Stability against breakup of a biexciton with hole masses 2 and 1 and electron masses 5 and 1.5

Four point charges move in continuous three-dimensional space, with H = Σ pᵢ²/2mᵢ + Σᵢ<ⱼ qᵢqⱼ/rᵢⱼ and ħ = 1. Particles 1 to 4 have charges −1, +1, −1, +1 and masses 5, 2, 1.5, 1. E is the bottom of the spectrum, at zero total momentum. Labels such as 12 name groups of particles. Is there a bound state, and by how much?

All bounds are rounded outwards (lower ones down, upper ones up). Percentages come from the printed numbers and, except the first trial function's, are rounded down.

By the HVZ theorem the continuum starts at the lowest breakup into two fragments. A trial energy proves binding only against lower bounds on those. A fragment with no attraction counts as 0, and a pair with attraction −g/r and ν = 1/mᵢ + 1/mⱼ has −g²/(2ν). Triples are bounded below by a verified local energy (Barta) or by their pairs. Upper bounds come from Gaussians or from their own breakups. Rounded outwards:
12: g = 1, ν = 0.7, energy [−0.714286, −0.714285]
14: g = 1, ν = 1.2, energy [−0.416667, −0.416666]
23: g = 1, ν = 7/6, energy [−0.428572, −0.428571]
34: g = 1, ν = 5/3, energy −0.3
123: [−0.715680, −0.714285], not shown to be below its pair 12
124: [−0.715650, −0.714285], not shown to be below its pair 12
134: [−0.417575, −0.416666], not shown to be below its pair 14
234: [−0.429330, −0.428571], not shown to be below its pair 23

The breakups are:
fragments | their charges | energy
12 + 34 | 0, 0 | [−1.014286, −1.014285]
14 + 23 | 0, 0 | [−0.845239, −0.845237]
124 + 3 | +1, −1 | [−0.715650, −0.714285]
123 + 4 | −1, +1 | [−0.715680, −0.714285]
234 + 1 | +1, −1 | [−0.429330, −0.428571]
134 + 2 | −1, +1 | [−0.417575, −0.416666]
13 + 24 | −2, +2 | 0
The lowest is 12 + 34.

A first trial function is exp(−Σ aᵢⱼrᵢⱼ²), with a₁₂ = 0.58, a₁₄ = 0.0013, a₂₃ = 0.0014, a₃₄ = 0.10 and the rest zero. Its kinetic energy is (3/2)Σaν ≈ (3/2)(0.58 × 0.7 + 0.0013 × 1.2 + 0.0014 × 7/6 + 0.10 × 5/3) ≈ 0.864. Each ⟨1/r⟩ is √(8/(πΩ)), where Ω is the pair's resistance in a network of conductances aᵢⱼ: Ω₁₂ = 1.722, Ω₁₃ = 373.1, Ω₁₄ = 373.5, Ω₂₃ = 373.1, Ω₂₄ = 373.4, Ω₃₄ = 9.933. The potential energy is −1.216 + 0.08261 − 0.08257 − 0.08261 + 0.08258 − 0.5063 ≈ −1.722. The total, about −0.858, is 15% short of −1.014286.

Sums of such Gaussians, with every aᵢⱼ locally optimized as a random search adds terms, under a growing cap on their widths, give in ball arithmetic the upper bounds U. Margins are relative, and rounded down.
Gaussians | U | margin below −1.014286 | seconds
1 | −0.8572 | −15.5% | 0.06
3 | −0.9798 | −3.41% | 0.2
8 | −1.0094 | −0.482% | 0.6
20 | −1.013383 | −0.0891% | 1.5
60 | −1.014150 | −0.0135% | 2.8
200 | −1.014239 | −0.00464% | 12
With one Gaussian, this search didn't improve on the function above.

The best U stays 4.6×10⁻⁵ above the fragments' upper bound, with ⟨r₂₄⟩ = 80 in the last trial state. So no binding is found, though these bounds don't exclude it. A separate splitting of H into triples gives E ≥ −1.1059, so the binding energy is at most 0.0917.